Ground-state bootstrap of two coupled Kerr oscillators with three-photon driving

Bosonic modes a and b have, with no cut-off on the number of quanta,
  H = a†²a² + a†a − 0.5(a†³ + a³) + b†²b² + b†b − 0.5(b†³ + b³) + (a†b†a + a†ab) + 2(a†b + b†a).
Bound its lowest eigenvalue E₀ on both sides.

Bounds, including derived ones, are rounded outwards (lower ones down, upper ones up). Widths and growth factors come from the printed numbers.

Means are taken in a ground state, averaged over complex conjugation, so they are real. The equations of motion are
  [a, H] = 2a†a² − 1.5a†² + b†a + ab + a + 2b
  [b, H] = 2b†b² + a†a − 1.5b†² + 2a + b
Stationarity, ⟨[O, H]⟩ = 0, gives
  O = a: 2⟨a†a²⟩ − 1.5⟨a²⟩ + ⟨ab⟩ + ⟨b†a⟩ + ⟨a⟩ + 2⟨b⟩ = 0
  O = b: 2⟨b†b²⟩ + ⟨a†a⟩ − 1.5⟨b²⟩ + 2⟨a⟩ + ⟨b⟩ = 0
  O = a²: 4⟨a†a³⟩ − 3⟨a†a²⟩ + 2⟨a²b⟩ + 2⟨b†a²⟩ + 4⟨a²⟩ + 4⟨ab⟩ − 3⟨a⟩ = 0
  O = a†b: −2⟨a†b†a²⟩ + 2⟨b†²ab⟩ + ⟨a†a²⟩ + 1.5⟨a²b⟩ − 1.5⟨ab²⟩ − ⟨b†ab⟩ − ⟨b†²a⟩ + 2⟨a†a⟩ − 2⟨b†b⟩ = 0
  O = ab: 2⟨a†a²b⟩ + 2⟨b†ab²⟩ + ⟨a†a²⟩ − 1.5⟨b†a²⟩ + ⟨ab²⟩ + ⟨b†ab⟩ − 1.5⟨b†²a⟩ + 2⟨a²⟩ + 2⟨ab⟩ + 2⟨b²⟩ + ⟨a⟩ = 0
No operator lowers the ground energy, so ⟨O†[H, O]⟩ ≥ 0:
  O = a: −2⟨a†²a²⟩ + 1.5⟨a³⟩ − 2⟨a†ab⟩ − ⟨a†a⟩ − 2⟨b†a⟩ ≥ 0
  O = a†: 2⟨a†²a²⟩ − 1.5⟨a³⟩ + 2⟨a†ab⟩ + 5⟨a†a⟩ + 2⟨b†a⟩ + 2⟨b⟩ + 1 ≥ 0
  O = b: −2⟨b†²b²⟩ − ⟨a†ab⟩ + 1.5⟨b³⟩ − 2⟨b†a⟩ − ⟨b†b⟩ ≥ 0
  O = b†: 2⟨b†²b²⟩ + ⟨a†ab⟩ − 1.5⟨b³⟩ + 2⟨b†a⟩ + 5⟨b†b⟩ + 1 ≥ 0
  O = a†a: 4.5⟨a³⟩ − 2⟨b†a⟩ ≥ 0
  O = a†b: 2⟨a†²b†a²b⟩ − 2⟨a†b†²ab²⟩ − ⟨a†²a²b⟩ − 1.5⟨b†a³b⟩ + 1.5⟨a†ab³⟩ + 2⟨a†b†ab²⟩ − 2⟨a†b†a²⟩ + 4⟨a†b†ab⟩ + 2⟨b†²ab⟩ − 2⟨b†²b²⟩ − 2⟨a†ab⟩ + 1.5⟨b³⟩ + 2⟨b†b²⟩ − 2⟨b†a⟩ ≥ 0

By themselves, squares O†O with O above degree 2 add nothing, since their leading terms can't cancel. They count in the rows that impose both ⟨O†O⟩ ≥ 0 and ⟨O†[H, O]⟩ ≥ 0. The table has the least and greatest ⟨H⟩ that the constraints allow, for all O up to a degree, from exactly checked semidefinite duals. The width between them is relative to 1.64, the best upper bound's gain over the best coherent state, whose energy is about −3.687.

constraints | free moments | lower | upper | width | seconds
squares only | 37 | −5.66 | none | — | 0.06
both, degree 2 | 59 | −5.66 | −0.34 | 3.2 | 0.2
both, degree 3 | 136 | −5.335 | −1.29 | 2.5 | 3
both, degree 4 | 248 | −5.323856 | −5.239 | 0.052 | 29

A trial state with 30 oscillator states a mode gives E₀ ≤ −5.323829. With constraints left out at degree 3, each bound's distance from the opposite end of the best interval, [−5.323856, −5.323829], grows by the factor in brackets:

restriction | lower | upper
O above degree 2 only annihilates | −5.414 (×8.1) | −0.55 (×1.2)
O above degree 2 has at most one creation operator | −5.359 (×3.1) | −0.63 (×1.2)
no O above degree 2 mixes modes | −5.360 (×3.2) | −0.61 (×1.2)
⟨O†[H, O]⟩ ≥ 0 only to degree 2, stationarity kept | −5.339 (×1.4) | −0.70 (×1.1)
⟨O†O⟩ only to degree 2 | −5.61 (×26) | −0.59 (×1.2)

With ⟨H⟩ at most the trial state's energy, the constraints bound other means, beside uncertified values.

mean of | certified at degree 3 | an optimum with squares only
a†a | [2.661, 2.706] | 2.70
b†b | [1.775, 1.793] | 1.95
a†²a² | [6.54, 6.82] | 6.02
a† + a | [3.13, 3.24] | 2.38
a†² + a² | [4.82, 5.08] | 3.14
a†b + b†a | [−4.034, −3.984] | −3.88
a†b† + ab | [−3.79, −3.56] | −2.04
a†b†ab | [4.55, 4.67] | 4.97

The best coherent state, rounded to a = 1.6 − 0.1i and b = −1.1 + 0.4i, gives E₀ ≤ −3.677. The ratio ⟨a†²a²⟩/⟨a†a⟩² is in [0.893, 0.964], so the number distribution is narrower than Poisson's. The covariance of a†a and b†b is negative, in [−0.31, −0.05].